One electron on the bare nuclei of H₂Cl₂Si (SMILES Cl[SiH2]Cl)

The 5 nuclei of H₂Cl₂Si are fixed by this idealized Z-matrix, in bohr and degrees:
Cl1
Si2 Cl1 3.85
Cl3 Si2 3.85 Cl1 106
H4 Si2 2.8 Cl1 109 Cl3 120
H5 Si2 2.8 Cl1 109 Cl3 −120
One nonrelativistic electron in ℝ³ has H = −½Δ − Σ Zᵢ/rᵢ in atomic units. We enclose the deepest levels of this ion, H₂Cl₂Si⁴⁹⁺.

Bounds are rounded outwards (lower ones down, upper ones up). Percentages come from the printed numbers.

Near a nucleus Z, the other 4 attract by Φ + U₁ + U₂ + …, where the multipole Uₗ has the angular mean square (Mₗrˡ)²/(2l+1), so M₁ is the field. Its 1s level should be near e = −Z²/2 − Φ. Distances are shown rounded, but all sums use them unrounded.
Cl1: Φ = 14/3.85 + 17/6.15 + 2×1/5.45 ≈ 6.768, so e ≈ −151.268. The fields, 0.94 from Si2, 0.45 from Cl3, 0.034 from H4 and 0.034 from H5, combine to M₁ = 1.39; M₂ = 0.293 and M₃ = 0.066.
Si2: Φ = 2×17/3.85 + 2×1/2.8 ≈ 9.545, so e ≈ −107.545. The fields, 1.1 from Cl1, 1.1 from Cl3, 0.13 from H4 and 0.13 from H5, combine to M₁ = 1.23; M₂ = 0.277 and M₃ = 0.146.
Cl3: Φ = 17/6.15 + 14/3.85 + 2×1/5.52 ≈ 6.763, so e ≈ −151.263. The fields, 0.94 from Si2, 0.45 from Cl1, 0.033 from H4 and 0.033 from H5, combine to M₁ = 1.39; M₂ = 0.293 and M₃ = 0.066.

Cutting space into disjoint balls and their exterior, with Neumann conditions, lowers every level. For a nucleus alone in a ball of radius d, the slopes of hydrogen's regular s and p solutions at Zd give floors, in units of Z²: Cl (d = 0.9) has its first two levels above −0.501×289 and −0.126×289; Si (d = 0.9) has its first two levels above −0.501×196 and −0.129×196; H (d = 0.6) has no level under −2.557. In Cl1's ball the others attract by at most Σ Z/(distance − 0.9) ≈ 14/2.95 + 17/5.25 + 2×1/4.55, which rounds up to 8.5. The exterior's potential is harmonic, so it is lowest on some ball's surface. For each ball, here are that attraction, the floors under its first two levels, and the floor under the potential on its surface.
ball | others | first | second | surface
Cl1, Cl3 | 8.5 | −153.3 | −45.0 | −27.4
Si2 | 12.6 | −110.8 | −37.9 | −28.2
H4 (the worst H) | 13.6 | −16.2 | – | −15.3
So at most 3 levels lie under ρ = −45, set by Cl1's second level, and the ground energy is at least −153.3, against −1250 for the united atom.

With that count, Temple's lower bound lies about σ²/(−45 − e) under the energy of a trial function with variance σ². A plain 1s has σ² ≈ M₁²/Z² + 9M₂²/2Z⁴ + 45M₃²/Z⁶. The factor 1 + Σ Uₗ(1/(lZ²) + r/((l+1)Z)), over l ≤ L, cancels those multipoles and gains about 9M₁²/4Z⁴ + 15M₂²/2Z⁶ + 525M₃²/8Z⁸.
Cl1: σ² ≈ 1.39²/289 + 0.293²/18560 + 0.066²/536390 ≈ 0.0067, and with every remainder bounded it is at most 0.0067, costing 0.0067/106 = 6.3×10⁻⁵. Polarizing gains 5.2×10⁻⁵ + 2.7×10⁻⁸ + 4.1×10⁻¹¹, and leaves σ² ≤ 5.1×10⁻⁶, 2.9×10⁻⁸, 2.0×10⁻⁸ for L = 1, 2, 3.
Si2: σ² ≈ 1.23²/196 + 0.277²/8537 + 0.146²/167323 ≈ 0.0077, and with every remainder bounded it is at most 0.0078, costing 0.0078/62.5 = 0.00012. Polarizing gains 8.9×10⁻⁵ + 7.6×10⁻⁸ + 9.5×10⁻¹⁰, and leaves σ² ≤ 9.3×10⁻⁶, 2.0×10⁻⁷, 5.8×10⁻⁸ for L = 1, 2, 3.
Cl3: σ² ≈ 1.39²/289 + 0.293²/18560 + 0.066²/536390 ≈ 0.0067, and with every remainder bounded it is at most 0.0067, costing 0.0067/106 = 6.3×10⁻⁵. Polarizing gains 5.2×10⁻⁵ + 2.7×10⁻⁸ + 4.1×10⁻¹¹, and leaves σ² ≤ 5.1×10⁻⁶, 2.9×10⁻⁸, 2.0×10⁻⁸ for L = 1, 2, 3.

Lehmann's method treats the 3 functions together: if (H−λ)(H−ρ) is negative on the span of m of them, m levels lie between λ and ρ. Terms between sites are bounded by Cauchy–Schwarz. This and Ritz's upper bounds take 0.2 s of interval arithmetic. The table has each level's enclosure without polarization, its widths before rounding as L grows, and the best enclosure.
level | near | L=0 | widths at L=1, 2, 3 | best | width/Φ
1 | Cl1 | [−151.267983, −151.267919] | 5×10⁻⁸, 3×10⁻¹⁰, 2×10⁻¹⁰ | [−151.267971492, −151.267971491] | 1×10⁻⁸%
2 | Cl3 | [−151.262873, −151.262810] | 5×10⁻⁸, 3×10⁻¹⁰, 2×10⁻¹⁰ | [−151.262861947, −151.262861946] | 1×10⁻⁸%
3 | Si2 | [−107.54558, −107.54545] | 1×10⁻⁷, 3×10⁻⁹, 8×10⁻¹⁰ | [−107.545543836, −107.545543835] | 1×10⁻⁸%

Only the rounding of the Z-matrix makes Φ differ within {Cl1, Cl3}, which symmetry would make equivalent. To more digits Si2's e is in [−107.5454546, −107.5454545], so level 3 lies between 8.92×10⁻⁵ and 8.94×10⁻⁵ below it. The balls' −153.3 was 1.3% too low.